Casimir bounds for a Heisenberg magnet on the infinite body-centred cubic lattice

Site i has spin sᵢ and spin vector Sᵢ (ħ = 1), for which its name also stands. Letters name the sites of a cell, subscripts give the cell's coordinates, and H is the sum of h over all translations. Enclose the ground-state energy per cell, e₀, for
  (a) h = a₀₀₀·b₀₀₀ + a₁₀₀·b₀₀₀ + a₀₁₀·b₀₀₀ + a₀₀₁·b₀₀₀ + a₁₁₀·b₀₀₀ + a₁₀₁·b₀₀₀ + a₀₁₁·b₀₀₀ + a₁₁₁·b₀₀₀, with all spins 1
  (b) h = a₀₀₀·b₀₀₀ + a₁₀₀·b₀₀₀ + a₀₁₀·b₀₀₀ + a₀₀₁·b₀₀₀ + a₁₁₀·b₀₀₀ + a₁₀₁·b₀₀₀ + a₀₁₁·b₀₀₀ + a₁₁₁·b₀₀₀, with all spins 1/2
  (c) h = a₀₀₀·b₀₀₀ + a₁₀₀·b₀₀₀ + a₀₁₀·b₀₀₀ + a₀₀₁·b₀₀₀ + a₁₁₀·b₀₀₀ + a₁₀₁·b₀₀₀ + a₀₁₁·b₀₀₀ + a₁₁₁·b₀₀₀, with all spins 3/2
  (d) h = a₀₀₀·b₀₀₀ + a₁₀₀·b₀₀₀ + a₀₁₀·b₀₀₀ + a₀₀₁·b₀₀₀ + a₁₁₀·b₀₀₀ + a₁₀₁·b₀₀₀ + a₀₁₁·b₀₀₀ + a₁₁₁·b₀₀₀, with all spins 5/2

(a) Giving each term its own lowest eigenvalue, e₀ ≥ −16. Larger blocks can do better, and the addition of angular momenta solves some of them. Translates of a term count as the same term.

If the spins of two groups of sites add up to p ≥ q, the scalar product of their spin vectors is at least −q(p + 1). Allowing stars (a site with some of its neighbours), write h as the sum of the left sides in
  a₁₁₁·(b₀₀₀ + b₁₀₀ + b₀₁₀ + b₁₁₀ + b₀₀₁ + b₁₀₁ + b₀₁₁ + b₁₁₁) ≥ −1·9 = −9
So e₀ ≥ −9. Allowing bipartite blocks (two groups with every bond between them) gains nothing.

For an upper bound, take the state, repeated in every cell, with
  a₀₀₀ᶻ = −1, b₀₀₀ᶻ = 1
A bond between separate factors of the state gives ⟨Sᵢᶻ⟩⟨Sⱼᶻ⟩. This gives ⟨h⟩ = −1 − 1 − 1 − 1 − 1 − 1 − 1 − 1 = −8.

Hence −9 ≤ e₀ ≤ −8, a gap of 13% of the trial energy's depth below the spectrum's mean (at 0).

(b) Term by term, e₀ ≥ −6.

Allowing stars, write h as the sum of the left sides in
  a₁₁₁·(b₀₀₀ + b₁₀₀ + b₀₁₀ + b₁₁₀ + b₀₀₁ + b₁₀₁ + b₀₁₁ + b₁₁₁) ≥ −(1/2)·5 = −5/2
So e₀ ≥ −5/2 = −2.5. Allowing bipartite blocks gains nothing.

For an upper bound, take the state, repeated in every cell, with
  a₀₀₀ᶻ = −1/2, b₀₀₀ᶻ = 1/2
This gives ⟨h⟩ = (−1/2)·(1/2) + (1/2)·(−1/2) + (1/2)·(−1/2) + (1/2)·(−1/2) + (1/2)·(−1/2) + (1/2)·(−1/2) + (1/2)·(−1/2) + (1/2)·(−1/2) = −2.

Hence −2.5 ≤ e₀ ≤ −2, a gap of 25% of the trial energy's depth below the spectrum's mean (at 0).

(c) Term by term, e₀ ≥ −30.

Allowing stars, write h as the sum of the left sides in
  a₁₁₁·(b₀₀₀ + b₁₀₀ + b₀₁₀ + b₁₁₀ + b₀₀₁ + b₁₀₁ + b₀₁₁ + b₁₁₁) ≥ −(3/2)·13 = −39/2
So e₀ ≥ −39/2 = −19.5. Allowing bipartite blocks gains nothing.

For an upper bound, take the state, repeated in every cell, with
  a₀₀₀ᶻ = −3/2, b₀₀₀ᶻ = 3/2
This gives ⟨h⟩ = (−3/2)·(3/2) + (3/2)·(−3/2) + (3/2)·(−3/2) + (3/2)·(−3/2) + (3/2)·(−3/2) + (3/2)·(−3/2) + (3/2)·(−3/2) + (3/2)·(−3/2) = −18.

Hence −19.5 ≤ e₀ ≤ −18, a gap of 8.3% of the trial energy's depth below the spectrum's mean (at 0).

(d) Term by term, e₀ ≥ −70.

Allowing stars, write h as the sum of the left sides in
  a₁₁₁·(b₀₀₀ + b₁₀₀ + b₀₁₀ + b₁₁₀ + b₀₀₁ + b₁₀₁ + b₀₁₁ + b₁₁₁) ≥ −(5/2)·21 = −105/2
So e₀ ≥ −105/2 = −52.5. Allowing bipartite blocks gains nothing.

For an upper bound, take the state, repeated in every cell, with
  a₀₀₀ᶻ = −5/2, b₀₀₀ᶻ = 5/2
This gives ⟨h⟩ = (−5/2)·(5/2) + (5/2)·(−5/2) + (5/2)·(−5/2) + (5/2)·(−5/2) + (5/2)·(−5/2) + (5/2)·(−5/2) + (5/2)·(−5/2) + (5/2)·(−5/2) = −50.

Hence −52.5 ≤ e₀ ≤ −50, a gap of 5.0% of the trial energy's depth below the spectrum's mean (at 0).